Handy–Bessis bounds for the well x⁶ − 0.1x⁵ + 2x⁴ + 6x³ − 10x

A particle on the whole line has H = ½p² + V, with V = x⁶ − 0.1x⁵ + 2x⁴ + 6x³ − 10x and ħ = m = 1. Bound the lowest level, E₀.

Bounds, including derived ones, are rounded outwards (lower ones down, upper ones up). Widths come from the printed numbers.

The lowest state has no node, so μₜ = ∫xᵗψ dx are the moments of a positive measure. For a test function h, (H − E)h = R with
  R = −0.5h″ + (x⁶ − 0.1x⁵ + 2x⁴ + 6x³ − 10x − E)h.
At E = E₀, ∫Rψ dx = 0. Taking h = xᵗ gives
  μₜ₊₆ − 0.1μₜ₊₅ + 2μₜ₊₄ + 6μₜ₊₃ − 10μₜ₊₁ − Eμₜ − 0.5t(t − 1)μₜ₋₂ = 0
With μ₀ = 1, in terms of E, μ₁, μ₂, μ₃, μ₄ and μ₅,
  μ₆ = E + 10μ₁ − 6μ₃ − 2μ₄ + 0.1μ₅
  μ₇ = 0.1E + μ₁ + Eμ₁ + 10μ₂ − 0.6μ₃ − 6.2μ₄ − 1.99μ₅
  μ₈ = 1 − 1.99E − 19.9μ₁ + 0.1Eμ₁ + μ₂ + Eμ₂ + 21.94μ₃ + 3.38μ₄ − 6.399μ₅
  μ₉ = (1000 − 63990E − 609900μ₁ − 19900Eμ₁ − 199000μ₂ + 1000Eμ₂ + 393940μ₃ + 10000Eμ₃ + 347380μ₄ + 27401μ₅)/10000

Their Hankel matrix must be positive. For instance,
  μ₄μ₆ − μ₅² = Eμ₄ + 10μ₁μ₄ − 6μ₃μ₄ − 2μ₄² + 0.1μ₄μ₅ − μ₅² ≥ 0
Where that fails, some h has R > 0, which the integral above forbids at E₀. At E = −3,
  h = x⁴ − 2x³ + 0.8x + 0.75
  h″ = 12x² − 12x
  R = x¹⁰ − 2.1x⁹ + 2.2x⁸ + 2.8x⁷ − 11.33x⁶ − 8.475x⁵ + 29.3x⁴ − 1.5x³ − 14x² + 0.9x + 2.25
R is positive, with minimum 0.073 at x ≈ 0.670. As h > 0 too, the local energy E + R/h exceeds E, and E₀ > −3 (Barta).
At E = −0.7,
  h = x⁸ − 4x⁶ − 3x⁵ + 8x⁴ + 5x³ − 1.5x² − 5.5x − 1.41
  h″ = 56x⁶ − 120x⁴ − 60x³ + 96x² + 30x − 3
  R = x¹⁴ − 0.1x¹³ − 2x¹² + 3.4x¹¹ + 0.3x¹⁰ − 35.8x⁹ − 3.3x⁸ + 92.65x⁷ + 25.34x⁶ − 101.959x⁵ − 20.22x⁴ + 40.04x³ + 5.95x² − 4.75x + 0.513
R is positive, with minimum 0.041 at x ≈ 0.875. Here h changes sign at x ≈ −0.291 and 1.21. Kept only where h < 0, so that hR < 0, the test function is a trial state of energy below E, so E₀ < −0.7.
The table has the best bounds found as more moments are used, each with an exactly checked h. Diagonalization guides the search for E. The interval's width is relative to the first excitation energy, E₁ − E₀ ≈ 5.18.

moments up to | matrix size | E₀ | width | seconds
x⁶ | 4 | ≥ −4.5 | — | 0.02
x⁸ | 5 | ≥ −4.5 | — | 0.03
x¹⁰ | 6 | ≥ −2.8 | — | 0.03
x¹² | 7 | [−2.4, 1.9] | 0.83 | 0.04
x¹⁴ | 8 | [−2.2, −0.9] | 0.25 | 0.05
x¹⁶ | 9 | [−1.63, −1.03] | 0.12 | 0.07
x²⁰ | 11 | [−1.528, −1.443] | 0.016 | 0.1
x²⁴ | 13 | [−1.497, −1.4860] | 0.0021 | 0.1
x²⁸ | 15 | [−1.4892, −1.4879] | 2.5×10⁻⁴ | 0.2
x³² | 17 | [−1.488540, −1.48842] | 2.3×10⁻⁵ | 0.3
x⁴⁰ | 21 | [−1.4885159, −1.48851481] | 2.1×10⁻⁷ | 0.5

Any positive factor may multiply both the measure and the test function, which changes the recursion. With moments up to x²⁰, and factors scaled to the diagonalized state's size:

factor | E₀ | width
exp(−0.3x²) | [−1.517, −1.475] | 0.0081
exp(−0.7x²) | [−1.502, −1.4843] | 0.0034
exp(−2x²) | [−1.4903, −1.4875] | 5.4×10⁻⁴
exp(−0.2x⁴) | [−1.496, −1.475] | 0.0041
exp(−0.5x⁴) | ≤ −1.10 | —
exp(−1.4x⁴) | ≤ −1.476 | —

With the factor exp(−2x²),
  R = −0.5h″ + 4xh′ + (x⁶ − 0.1x⁵ + 2x⁴ + 6x³ − 8x² − 10x + 2 − E)h
  μₜ₊₆ − 0.1μₜ₊₅ + 2μₜ₊₄ + 6μₜ₊₃ − 8μₜ₊₂ − 10μₜ₊₁ + [2(2t + 1) − E]μₜ − 0.5t(t − 1)μₜ₋₂ = 0
At E = −1.56,
  h = x⁸ − 1.5x⁷ − 1.6x⁶ + 1.4x⁴ + 2.2x³ + 3x² + 2.05x + 0.86
  h′ = 8x⁷ − 10.5x⁶ − 9.6x⁵ + 5.6x³ + 6.6x² + 6x + 2.05
  h″ = 56x⁶ − 63x⁵ − 48x⁴ + 16.8x² + 13.2x + 6
  R = x¹⁴ − 1.6x¹³ + 0.55x¹² + 3.16x¹¹ − 18.8x¹⁰ − 5.54x⁹ + 68.94x⁸ − 16.79x⁷ − 63.441x⁶ + 21.914x⁵ + 19.404x⁴ − 7.008x³ − 1.1x² + 0.298x + 0.0616
R is positive, with minimum 0.023 at x ≈ −0.146. Also h > 0, so E₀ > −1.56.
At E = −1.38,
  h = x⁶ + 0.4x⁵ − 0.6x⁴ − 1.5x³ − 1.6x² − 1.2x − 0.46
  h′ = 6x⁵ + 2x⁴ − 2.4x³ − 4.5x² − 3.2x − 1.2
  h″ = 30x⁴ + 8x³ − 7.2x² − 9x − 3.2
  R = x¹² + 0.3x¹¹ + 1.36x¹⁰ + 5.36x⁹ − 8.25x⁸ − 20.84x⁷ + 15.64x⁶ + 15.398x⁵ − 6.948x⁴ − 4.23x³ + 1.072x² + 0.244x + 0.0452
R is positive, with minimum 0.013 at x ≈ 0.525. Here h changes sign at x ≈ −0.680 and 1.48, so E₀ < −1.38.

moments up to | E₀ with this factor | width | seconds
x⁶ | ≥ −7.4 | — | 0.02
x⁸ | [−2.4, 3.4] | 1.1 | 0.04
x¹⁰ | [−1.98, −0.5] | 0.29 | 0.04
x¹² | [−1.81, −1.41] | 0.077 | 0.05
x¹⁴ | [−1.537, −1.41] | 0.025 | 0.06
x¹⁶ | [−1.497, −1.461] | 0.0069 | 0.07
x²⁰ | [−1.4903, −1.4875] | 5.4×10⁻⁴ | 0.1
x²⁴ | [−1.48862, −1.48841] | 4.1×10⁻⁵ | 0.2
x²⁸ | [−1.4885199, −1.488505] | 2.9×10⁻⁶ | 0.2
x³² | [−1.4885160, −1.48851486] | 2.2×10⁻⁷ | 0.3

Together, these bounds put E₀ in [−1.4885159, −1.48851486]. E₀ is concave in the coefficient of x⁵ in V, with slope ⟨x⁵⟩. The same method gives E₀ ≥ −1.4949211 at −0.13 and E₀ ≥ −1.4821511 at −0.07. The chords to E₀ ≤ −1.48851486 at −0.1 put ⟨x⁵⟩ in [0.2121, 0.2136], and diagonalization gives 0.2128.

Perturbation theory about the oscillator 8x², whose lowest state is exp(−2x²), multiplies that state by 1 + h₁ + h₂ + …, with
  h₁ = (81720x + 33675x² − 19040x³ − 6300x⁴ + 192x⁵ − 1600x⁶)/38400
Its partial sums, of the terms as rounded, compare with the best bounds on E₀ as follows.

order | energy term | sum | (sum − nearer bound)/(E₁ − E₀)
0 and 1 | 575/512 ≈ 1.1230 | 1.1230 | 0.50
2 | ≈ −2.0589 | −0.9359 | 0.11
3 | ≈ −1.1316 | −2.0675 | −0.11
4 | ≈ −0.1048 | −2.1723 | −0.13
5 | ≈ 0.5935 | −1.5788 | −0.017
6 | ≈ 0.6070 | −0.9718 | 0.10

Let E* be the lowest level for V = x⁶ − 0.1x⁵ + 2x⁴ + 3x³ − 10x. With test functions exp(−2x²) h,
  R = −0.5h″ + 4xh′ + (x⁶ − 0.1x⁵ + 2x⁴ + 3x³ − 8x² − 10x + 2 − E)h
  μₜ₊₆ − 0.1μₜ₊₅ + 2μₜ₊₄ + 3μₜ₊₃ − 8μₜ₊₂ − 10μₜ₊₁ + [2(2t + 1) − E]μₜ − 0.5t(t − 1)μₜ₋₂ = 0
  μ₆ = −2 + E + 10μ₁ + 8μ₂ − 3μ₃ − 2μ₄ + 0.1μ₅
  μ₇ = −0.2 + 0.1E − 5μ₁ + Eμ₁ + 10.8μ₂ + 7.7μ₃ − 3.2μ₄ − 1.99μ₅
  μ₈ = 4.98 − 1.99E − 20.5μ₁ + 0.1Eμ₁ − 24.92μ₂ + Eμ₂ + 16.77μ₃ + 11.68μ₄ − 3.399μ₅
At E = −3,
  h = x⁴ + x³ + x² + 0.5x + 0.23
  h′ = 4x³ + 3x² + 2x + 0.5
  h″ = 12x² + 6x + 2
  R = x¹⁰ + 0.9x⁹ + 2.9x⁸ + 5.4x⁷ − 2.82x⁶ − 14.023x⁵ + 4.96x⁴ + 3.69x³ + 0.16x² − 0.8x + 0.15
R is positive, with minimum 0.023 at x ≈ 0.250. Also h > 0, so E* > −3.
At E = −2.3,
  h = x⁶ − x⁵ − 0.3x⁴ − 0.7x³ − 0.5x² − 0.45x − 0.1
  h′ = 6x⁵ − 5x⁴ − 1.2x³ − 2.1x² − x − 0.45
  h″ = 30x⁴ − 20x³ − 3.6x² − 4.2x − 1
  R = x¹² − 1.1x¹¹ + 1.8x¹⁰ + 0.33x⁹ − 12.03x⁸ − 4.7x⁷ + 37.545x⁶ − 18.09x⁵ − 11.64x⁴ + 6.89x³ + 0.95x² − 0.635x + 0.07
R is positive, with minimum 0.012 at x ≈ 0.167. Here h changes sign at x ≈ −0.273 and 1.63, so E* < −2.3.
Moments up to x³² put E* in [−2.5255341, −2.5255313], and E* − E₀ in [−1.03701924, −1.03701540].